When does a Dirac level dive? Critical couplings of the softened Coulomb field (r + 1)/(r² + r + 1) in two dimensions

In the continuum in two dimensions (ħ = c = 1, unit mass), the radial Dirac equations are G′ + κG/r = (1 + E − V)F and F′ − κF/r = (1 − E + V)G. Here V = −ζf, with f = (r + 1)/(r² + r + 1). For κ = −1/2, 1/2 and −3/2, bound the ζ at which the lowest level reaches the lower continuum, E = −1. Errors are relative to that ζ.

Bounds are rounded outwards (lower ones down, upper ones up). Errors come from the printed numbers.

At E = −1, eliminating F leaves the form ∫[(G′ + κG/r)²/(ζf) + (2 − ζf)G²] dr, which is positive until the level dives. Completing the square with any y(r) gives ζ ≥ inf L, where L = (2 + y′ − 2κy/r)/((1 + y²)f). Setting the form to zero for a trial G, with averages in G², gives ζ ≤ (1 + √(1 + PK))/P, with P = ⟨f⟩ and K = ⟨(G′/G + κ/r)²/f⟩. From a simple start, and with coefficients from convex optimization, each step adds the term that does best and can be rounded and proved in interval arithmetic, with near ties going to the shorter formula. A few of the others, picked by rank, are compared with it, using unrounded and uncertified optima. The tables give L at a few radii, the lower bound's error, and the time to round and prove it. Errors are measured from the middle of a validated node count's interval.

Take κ = −1/2.
1. With y = 0.4, L = (2 + 0.4/r)/(1.16f) ≥ 2.8, tightest at r ≈ 0.55.
2. Adding e^(−0.5r) removes 99% of the error. That gain would be 96% as large with r/√(4 + r²) and 42% with r/(1 + r²). With y = 1.467 − 1.467e^(−0.5r), y′ + y/r = 1.467/r + 0.7335(r − 2)e^(−0.5r)/r and L ≥ 3.3982, tightest at r ≈ 0.40 and 1.3.
A node count gives 3.40478 < ζ < 3.40479.
step | L(0.08) | L(0.31) | L(0.69) | L(1.3) | L(2) | error | time
1 | 6.07 | 3.04 | 2.85 | 3.45 | 4.43 | 18% | 6 ms
2 | 3.4327 | 3.3995 | 3.4012 | 3.3987 | 3.4293 | 0.19% | 50 ms
G = √r e^(−1.1r) has P ≈ 0.729634 and K = ⟨1.1²/f⟩ ≈ 1.79630, so ζ ≤ 3.454 (1.4%).

Take κ = 1/2.
1. With y = −0.4, L = (2 + 0.4/r)/(1.16f) ≥ 2.8, tightest at r ≈ 0.55.
2. Adding 1/√r removes 94% of the error. That gain would be 95% as large with 1/(0.2 + r). With y = 1.4 − 1.503/√r, y′ − y/r = −1.4/r + 2.2545/r^(3/2) and L ≥ 4.209, tightest at r ≈ 0.32 and 1.3.
3. Adding r/(0.2 + r) removes 60% of the error. That gain would be 99% as large with e^(−2r). With y = 9 − 3.45/√r − 6.779r/(0.2 + r), y′ − y/r = −9/r + 5.175/r^(3/2) + 6.779r/(0.2 + r)² and L ≥ 4.262, tightest at r ≈ 0.53 and 1.5.
A node count gives 4.29766 < ζ < 4.29767.
step | L(0.1) | L(0.4) | L(0.85) | L(1.5) | L(3) | error | time
1 | 5.22 | 2.88 | 2.96 | 3.71 | 5.98 | 35% | 7 ms
2 | 4.887 | 4.228 | 4.265 | 4.232 | 4.982 | 2.1% | 60 ms
3 | 4.565 | 4.281 | 4.282 | 4.264 | 4.517 | 0.83% | 90 ms
G = r^(3/2) e^(−1.6r) has P ≈ 0.622933 and K = ⟨(2/r − 1.6)²/f⟩ ≈ 2.98120, so ζ ≤ 4.319 (0.50%). G = r² e^(−2.2r) has P ≈ 0.646851 and K = ⟨(2.5/r − 2.2)²/f⟩ ≈ 3.38160, so ζ ≤ 4.3060 (0.19%).

Take κ = −3/2.
1. With y = 0.6, L = (2 + 1.8/r)/(1.36f) ≥ 4.18, tightest at r ≈ 0.96.
2. Adding e^(−0.5r) removes 98% of the error. That gain would be 99.5% as large with r e^(−0.2r). With y = 1.39 − 1.3864e^(−0.5r), y′ + 3y/r = 4.17/r + 0.6932(r − 6)e^(−0.5r)/r and L ≥ 4.6841, tightest at r ≈ 0.51 and 1.5.
3. Adding r/√(4 + r²) removes 31% of the error. That gain would be 64% as large with ln(1 + 0.5r). With y = 1.7 − 1.7e^(−0.5r) − 0.266r/√(4 + r²), y′ + 3y/r = 5.1/r + 0.85(r − 6)e^(−0.5r)/r − 0.266(16 + 3r²)/(4 + r²)^(3/2) and L ≥ 4.6867, tightest at r ≈ 0.69 and 1.4.
A node count gives 4.69236 < ζ < 4.69237.
step | L(0.3) | L(0.61) | L(1) | L(1.6) | L(3) | error | time
1 | 6.29 | 4.48 | 4.19 | 4.56 | 6.21 | 11% | 7 ms
2 | 4.6979 | 4.6851 | 4.6881 | 4.6851 | 4.850 | 0.18% | 40 ms
3 | 4.7098 | 4.6870 | 4.6876 | 4.6876 | 4.806 | 0.12% | 0.1 s
G = r^(3/2) e^(−1.7r) has P ≈ 0.641312 and K = ⟨1.7²/f⟩ ≈ 4.81941, so ζ ≤ 4.714 (0.46%). G = r² e^(−2.2r) has P ≈ 0.646851 and K = ⟨(0.5/r − 2.2)²/f⟩ ≈ 4.87991, so ζ ≤ 4.6978 (0.12%).

The local and trial bounds alone prove that κ = −1/2 dives before κ = 1/2, and prove that κ = 1/2 dives before κ = −3/2.